Is Seidl's plan optimal for three electrons with a softened Coulomb repulsion?

On a continuous line, the unit cells from x = 0 to 9 have constant densities ρ = A 0.1, B 0.3, C 0.4, D 0.5, E 0.5, F 0.5, G 0.4, H 0.2, J 0.1. Pairs at distance d repel with w = 1/√(d² + 16). V is the least mean repulsion of any plan, a joint distribution of the 3 positions with density ρ.

Bounds on V are rounded outwards (lower ones down, upper ones up), and percentages come from the printed numbers. Numbers after “at least” are rounded down, and those after “within” up, as is the constant κ.

With ∫xρ = 13.2 and ∫x²ρ = 70.20, the mean d² of a pair is at most (70.20 − 174.24/3) ≈ 12.1, which would need a fixed centre of mass. As w is falling and convex in d², V ≥ 0.565.

The running totals of ρ are 0.1, 0.4, 0.8, 1.3, 1.8, 2.3, 2.7, 2.9, 3. Seidl's plan puts particles where they reach t, t + 1 and t + 2, for t uniform in (0, 1), moving linearly through
t | positions | repulsion, at the unrounded positions
0 | 0, 3.4, 5.4 | 0.563
0.1 | 1, 3.6, 5.6 | 0.597
0.3 | 1.67, 4, 6 | 0.609
0.4 | 2, 4.2, 6.25 | 0.613
0.7 | 2.75, 4.8, 7 | 0.613
0.8 | 3, 5, 7.5 | 0.602
0.9 | 3.2, 5.2, 8 | 0.588
1 | 3.4, 5.4, 9 | 0.555
Integrating over t gives V ≤ 0.6009649. The plan would be optimal if w were convex in d, but w is concave below d ≈ 2.83. The tangent at d = 5.09 stays under w down to 0, and using it on that stretch makes w convex and gives V ≥ 0.5803129. The two differ because neighbours come within 2.00.

A plan on cell centres becomes a continuous one, with the same distances, when all particles slide together across their cells. This one gives V ≤ 0.5976:
probability | cells | d | repulsion, rounded
0.1 | AEF | 4, 5, 1 | 0.1768 + 0.1562 + 0.2425 = 0.5755
0.1 | BEG | 3, 5, 2 | 0.2000 + 0.1562 + 0.2236 = 0.5798
0.2 | BFF | 4, 4, 0 | 0.1768 + 0.1768 + 0.2500 = 0.6036
0.1 | CDG | 1, 4, 3 | 0.2425 + 0.1768 + 0.2000 = 0.6193
0.2 | CEG | 2, 4, 2 | 0.2236 + 0.1768 + 0.2236 = 0.6240
0.1 | CEH | 2, 5, 3 | 0.2236 + 0.1562 + 0.2000 = 0.5798
0.1 | DDH | 0, 4, 4 | 0.2500 + 0.1768 + 0.1768 = 0.6036
0.1 | DDJ | 0, 5, 5 | 0.2500 + 0.1562 + 0.1562 = 0.5624

For a lower bound, take any plan and round each coordinate up or down at random, independently and without bias, to a mesh of spacing h. That adds a variance of h²/6 on average, so if w″ ≤ κ the repulsion rises by at most κh²/6 for each pair, or κh²/2 in all. Here w″ peaks at d² = 24, and κ = 0.00317 suffices. Whatever the plan, each cell's weight goes equally to its ends, giving node occupations m. So for any potential u on the nodes, the rounded plan costs at least the mesh bound, Σmu + min(repulsion − Σu), minimized over all their configurations. For h = 1, with an optimal u rounded:
x = 0, 1, 2, 3, 4, 5, 6, 7, 8, 9: m = 0.05, 0.2, 0.35, 0.45, 0.5, 0.5, 0.45, 0.3, 0.15, 0.05; u = 0.0178, 0.059, 0.1028, 0.1424, 0.1581, 0.1538, 0.1258, 0.0819, 0.0381, 0
Rounded down, Σmu is 0.35559 and the minimum is 0.23685, with particles at 3, 3 and 7.

Finer meshes, with upper bounds from sliding plans across cells of side h (the best of which stands for V in gap/V), give
h | nodes | mesh bound | κh²/2, rounded up | V ≥ | V ≤ | gap/V | time
1 | 10 | 0.5924 | 0.0016 | 0.5908 | 0.5976 | 1.1% | 0.02 s
1/2 | 19 | 0.59438 | 0.00040 | 0.59398 | 0.59567 | 0.28% | 0.01 s
1/4 | 37 | 0.59484 | 0.00010 | 0.59474 | 0.59516 | 0.071% | 0.02 s
1/8 | 73 | 0.594961 | 0.000025 | 0.594936 | 0.595040 | 0.017% | 0.05 s
1/16 | 145 | 0.5949937 | 0.0000062 | 0.5949875 | 0.5950133 | 0.0043% | 0.2 s
1/32 | 289 | 0.5950016 | 0.0000016 | 0.5950000 | 0.5950066 | 0.0011% | 1 s

In the finest mesh plan, particles can coincide, and the centre of mass has variance 0.16, against 0.60 in Seidl's. A particle's mean distance to its nearest neighbour, by its cell, is (uncertified)
cell | A | B | C | D | E | F | G | H | J
Seidl's plan | 3.00 | 2.40 | 2.10 | 2.00 | 2.06 | 2.00 | 2.10 | 2.50 | 3.20
mesh plan | 4.46 | 3.51 | 1.70 | 0.55 | 1.52 | 0.54 | 2.10 | 3.85 | 4.62

The best of these bounds are 0.5950000 ≤ V ≤ 0.5950066, so Seidl's plan is too high by at least 1.0%. Changing the range in w = 1/√(d² + s), and taking the better of the mesh h = 1/16 and the bounds from Seidl's plan:
s | V ≥ | V ≤ | Seidl's plan | which is
1 | 1.0365 | 1.0366 | 1.0366 | optimal, as the tangent at d = 1.28 leaves w unchanged at all its distances
6.25 | 0.78784 | 0.78791 | 0.78881 | too high by at least 0.11%
42.25 | 0.41289 | 0.41291 | 0.41672 | too high by at least 0.92%
144 | 0.240654 | 0.240657 | 0.241699 | too high by at least 0.43%